An electron and a repulsive charge in a spherical cavity with a Robin wall: Temple and Lehmann bounds

In effective atomic units, H = −½∇² + 1/r acts in the 3D continuum region r < 6, with ∂ψ/∂r = −0.25ψ at r = 6. Enclose E, the lowest level with ℓ = 1. Levels are counted within that sector.

Bounds, including intermediate ones, are rounded outwards (lower ones down, upper ones up). Gaps and percentages come from the printed numbers.

If E < ρ ≤ E₂, the second level, then (H − E)(H − ρ) ≥ 0. That gives Temple's E ≥ ⟨H⟩ − variance/(ρ − ⟨H⟩) whenever ⟨H⟩ < ρ. Since 1/r ≥ 1/6, and the second level without it is at least 0.5341, E₂ ≥ 0.7007. Rounding down, take ρ = 0.7.

Put r = 6x and write the radial function as r f(x). On 0 < x < 1,
  Hf = [−x f″ − 4f′ + 12f]/(72x).
The measure is x⁴ dx, and f needs f′(1) = −(5/2)f(1). The first three basis functions are
  f₁ = 7 − 5x,  Hf₁ = (13/9)/x − 5/6
  f₂ = 9x − 7x²,  Hf₂ = −(1/2)/x + 89/36 − (7/6)x
  f₃ = 11x² − 9x³,  Hf₃ = −55/36 + (49/12)x − (3/2)x²
i, j | ⟨fᵢ, fⱼ⟩ | ⟨fᵢ, Hfⱼ⟩ | ⟨Hfᵢ, Hfⱼ⟩
1, 1 | 179/105 | 11/18 | 113/486
1, 2 | 81/56 | 269/540 | 137/810
2, 2 | 319/252 | 317/720 | 499/3240
1, 3 | 5/4 | 181/432 | 1507/11340
2, 3 | 403/360 | 113/288 | 12721/90720
3, 3 | 499/495 | 461/1260 | 2591/18144

Alone, f₁ has ⟨H⟩ = 385/1074 ≈ 0.35847 and variance 0.007886. Subtracting 0.007886/0.3415 ≈ 0.02309 gives E ≥ 0.3353.
The 2×2 secular equation 76815ε² − 96912ε + 24386 = 0 has roots 0.34716 and 0.91448 (rounded up), so E ≤ 0.34716. Lehmann's vector, which maximizes the Temple bound, is near
  f = f₁ + 5f₂ = 7 + 40x − 35x²,
  Hf = −(19/18)/x + 415/36 − (35/6)x,
with ⟨H⟩ = 250985/722976 ≈ 0.347155 and variance 2.417e-4. Subtracting 2.417e-4/0.3528 ≈ 0.000685 gives E ≥ 0.346470.
The 3×3 secular equation 385632ε³ − 1150704ε² + 949754ε − 207141 = 0 has roots 0.34707, 0.88187 and 1.7551 (rounded up), so E ≤ 0.34707. Lehmann's vector is near
  f = f₁ + 6f₂ − f₃ = 7 + 49x − 53x² + 9x³,
  Hf = −(14/9)/x + 559/36 − (133/12)x + (3/2)x²,
with ⟨H⟩ ≈ 0.347196 and variance 1.781e-4. Subtracting 1.781e-4/0.3528 ≈ 0.000505 gives E ≥ 0.346691.

More polynomials close the gap, which is given relative to Δ = E₂ − E ≈ 0.525:
functions | Ritz upper | Temple with Ritz's vector | Lehmann lower | gap/Δ | seconds
1 | 0.359 | 0.335 | 0.335 | 0.046 | 0.001
2 | 0.34716 | 0.34647 | 0.34647 | 0.0013 | 0.002
3 | 0.34707 | 0.34663 | 0.34673 | 6.5e-4 | 0.003
4 | 0.3470135 | 0.3470120 | 0.3470124 | 2.1e-6 | 0.004
6 | 0.3470133960 | 0.3470133899 | 0.3470133914 | 8.8e-9 | 0.008

The lower bound that each floor gives, with three functions (the last is min Hψ/ψ for a polynomial with one node):
floor | ρ | Lehmann
potential's minimum | 0.7007 | 0.346731
local energy | 0.871 | 0.346980
At ρ = 0.7, raising the lower bound from 0.34673 to 0.3470133914 closes 83% of the 3-function gap.

Local-energy bounds on the same level as the outer wall moves:
outer wall's r | lower | upper
4.2 | 0.53624 | 0.53625
5.4 | 0.39392 | 0.39393
6 | 0.34701 | 0.34702
7.8 | 0.25440 | 0.25441